Casimir bounds for a Heisenberg magnet in a field on an infinite sawtooth chain

Site i has spin sᵢ and spin vector Sᵢ (ħ = 1). H is the sum of h over all shifts of the site numbers by multiples of 2. Enclose the ground-state energy per cell, e₀, for
  (a) h = 3S₁·S₂ + S₁·S₃ + 2S₂·S₃ − 8(S₁ᶻ + S₂ᶻ), with all spins 1
  (b) h = 3S₁·S₂ + S₁·S₃ + 2S₂·S₃ − (3/2)(S₁ᶻ + S₂ᶻ), with all spins 1/2

Bounds are rounded outwards (lower ones down, upper ones up). Percentages come from the rounded numbers as printed.

(a) Giving each term its own lowest eigenvalue, e₀ ≥ −28. Larger blocks can do better, and the addition of angular momenta solves some of them. Translates of a term count as the same term.

If the spins of two groups of sites add up to p ≥ q, the scalar product of their spin vectors is at least −q(p + 1). Two groups of sites whose spins add up to p and q have, at total spin S, a scalar product of at least [S(S+1) − p(p+1) − q(q+1)]/2. When a block's field μ equals one of its allowed values of S, S(S+1)/2 − μS is least there. Allowing single bonds to take shares of the field, write h as the sum of the left sides in
  S₃·S₁ ≥ −1·2 = −2
  2[S₃·S₂ − 2(S₂ + S₃)ᶻ] ≥ 2[(6 − 2·2)/2 − 4] = −6
  2[S₁·S₂ − (S₁ + S₂)ᶻ] ≥ 2[(2 − 2·2)/2 − 1] = −4
  S₁·S₂ − 2(S₁ + S₂)ᶻ ≥ (6 − 2·2)/2 − 4 = −3
The shared terms add up: −2·2 − 2 − 1·2 = −8 for S₁ᶻ, S₂ᶻ; 2 + 1 = 3 for S₁·S₂. So e₀ ≥ −15.

Allowing stars (a site with some of its neighbours), write h as the sum of the left sides in
  2[S₁·S₂ − (S₁ + S₂)ᶻ] ≥ −4
  S₃·(S₁ + S₂) − 2(S₁ + S₂ + S₃)ᶻ ≥ (6 − 2 − 6)/2 − 4 = −5
  S₃·(S₂ + S₄) − 2(S₂ + S₃ + S₄)ᶻ ≥ −5
Here 2 + 1 = 3 for S₁·S₂; −2 − 1·4 − 1·2 = −8 for S₁ᶻ; −2 − 1·2 − 1·4 = −8 for S₂ᶻ; 1 + 1 = 2 for S₂·S₃. So e₀ ≥ −14.

Over all pairs of a group with total spin S, Σ Sᵢ·Sⱼ = [S(S+1) − Σ sᵢ(sᵢ+1)]/2. Allowing fully connected groups, write h as the sum of the left sides in
  S₁·S₂ − 2(S₁ + S₂)ᶻ ≥ −3
  S₃·(S₂ + S₄) − 2(S₂ + S₃ + S₄)ᶻ ≥ −5
  S₁·S₂ + S₁·S₃ + S₂·S₃ − 2(S₁ + S₂ + S₃)ᶻ ≥ (6 − 3·2)/2 − 4 = −4
Here 1 + 1 + 1 = 3 for S₁·S₂; −1·2 − 1·2 − 1·4 = −8 for S₁ᶻ; −1·2 − 1·4 − 1·2 = −8 for S₂ᶻ; 1 + 1 = 2 for S₂·S₃. So e₀ ≥ −12.

For an upper bound, take the state, repeated every four sites, with
  S₂ + S₄ (spin 2) and S₃ coupled to spin 2 up, with scalar product −1 and ⟨S₂ᶻ⟩ = ⟨S₄ᶻ⟩ = 5/6, ⟨S₃ᶻ⟩ = 1/3
  S₁ᶻ = 1
In a group of sites at its largest spin p, Sᵢ acts as sᵢ/p times the group's spin, and an inner bond gives sᵢsⱼ. The moments follow from a rule: if spins p and q are coupled to total spin S with Sᶻ = S, the first has the mean z component [S(S+1) + p(p+1) − q(q+1)]/(2S + 2). A bond between separate factors of the state gives ⟨Sᵢᶻ⟩⟨Sⱼᶻ⟩. Two cells give e₀ ≤ [3·(5/6) + 1/3 + 2·(−1/2) + 3·(−1/2) + 1/3 + 2·(5/6) − 8·3]/2 = −65/6 ≤ −10.8333.

Hence −12 ≤ e₀ ≤ −10.8333, a gap of 11% of the trial energy's depth below the spectrum's mean (at 0). A ring of 8 sites gives −10.984 (uncertified).

(b) Term by term, e₀ ≥ −6.

Allowing single bonds to take shares of the field, write h as the sum of the left sides in
  S₃·S₁ ≥ −(1/2)·(3/2) = −3/4
  2S₃·S₂ ≥ −2·(1/2)·(3/2) = −3/2
  (3/2)S₁·S₂ ≥ −(3/2)·(1/2)·(3/2) = −9/8
  (3/2)[S₁·S₂ − (S₁ + S₂)ᶻ] ≥ (3/2)[(2 − 2·(3/4))/2 − 1] = −9/8
Here 3/2 + 3/2 = 3 for S₁·S₂. So e₀ ≥ −9/2 = −4.5.

Allowing stars, write h as the sum of the left sides in
  (1/4)[S₃·S₂ − (S₂ + S₃)ᶻ] ≥ (1/4)[(2 − 2·(3/4))/2 − 1] = −3/16
  (5/4)[S₁·S₂ − (S₁ + S₂)ᶻ] ≥ (5/4)[(2 − 2·(3/4))/2 − 1] = −15/16
  (5/4)S₃·(S₂ + S₄) ≥ −(5/4)·(1/2)·2 = −5/4
  (1/2)S₃·(S₁ + S₂ + S₄ + S₅) ≥ −(1/2)·(1/2)·3 = −3/4
Here 1/4 + 5/4 + 1/2 = 2 for S₂·S₃; −1/4 − 5/4 = −3/2 for S₁ᶻ, S₂ᶻ; 5/4 + 5/4 + 1/2 = 3 for S₁·S₂; (1/2)·2 = 1 for S₁·S₃. So e₀ ≥ −25/8 = −3.125.

Allowing fully connected groups, write h as the sum of the left sides in
  (1/4)[S₃·S₂ − (S₂ + S₃)ᶻ] ≥ −3/16
  (5/4)[S₁·S₂ − (S₁ + S₂)ᶻ] ≥ −15/16
  (3/4)S₃·(S₂ + S₄) ≥ −(3/4)·(1/2)·2 = −3/4
  S₁·S₂ + S₁·S₃ + S₂·S₃ ≥ (3/4 − 3·(3/4))/2 = −3/4
Here 1/4 + 3/4 + 1 = 2 for S₂·S₃; −1/4 − 5/4 = −3/2 for S₁ᶻ, S₂ᶻ; 5/4 + 3/4 + 1 = 3 for S₁·S₂. So e₀ ≥ −21/8 = −2.625.

For an upper bound, take the state, repeated every two sites, with
  the singlet S₁·S₂ = −3/4
This gives ⟨h⟩ = 3·(−3/4) = −9/4 = −2.25.

Hence −2.625 ≤ e₀ ≤ −2.25, a gap of 17% of the trial energy's depth below the spectrum's mean (at 0). A ring of 12 sites gives −2.294.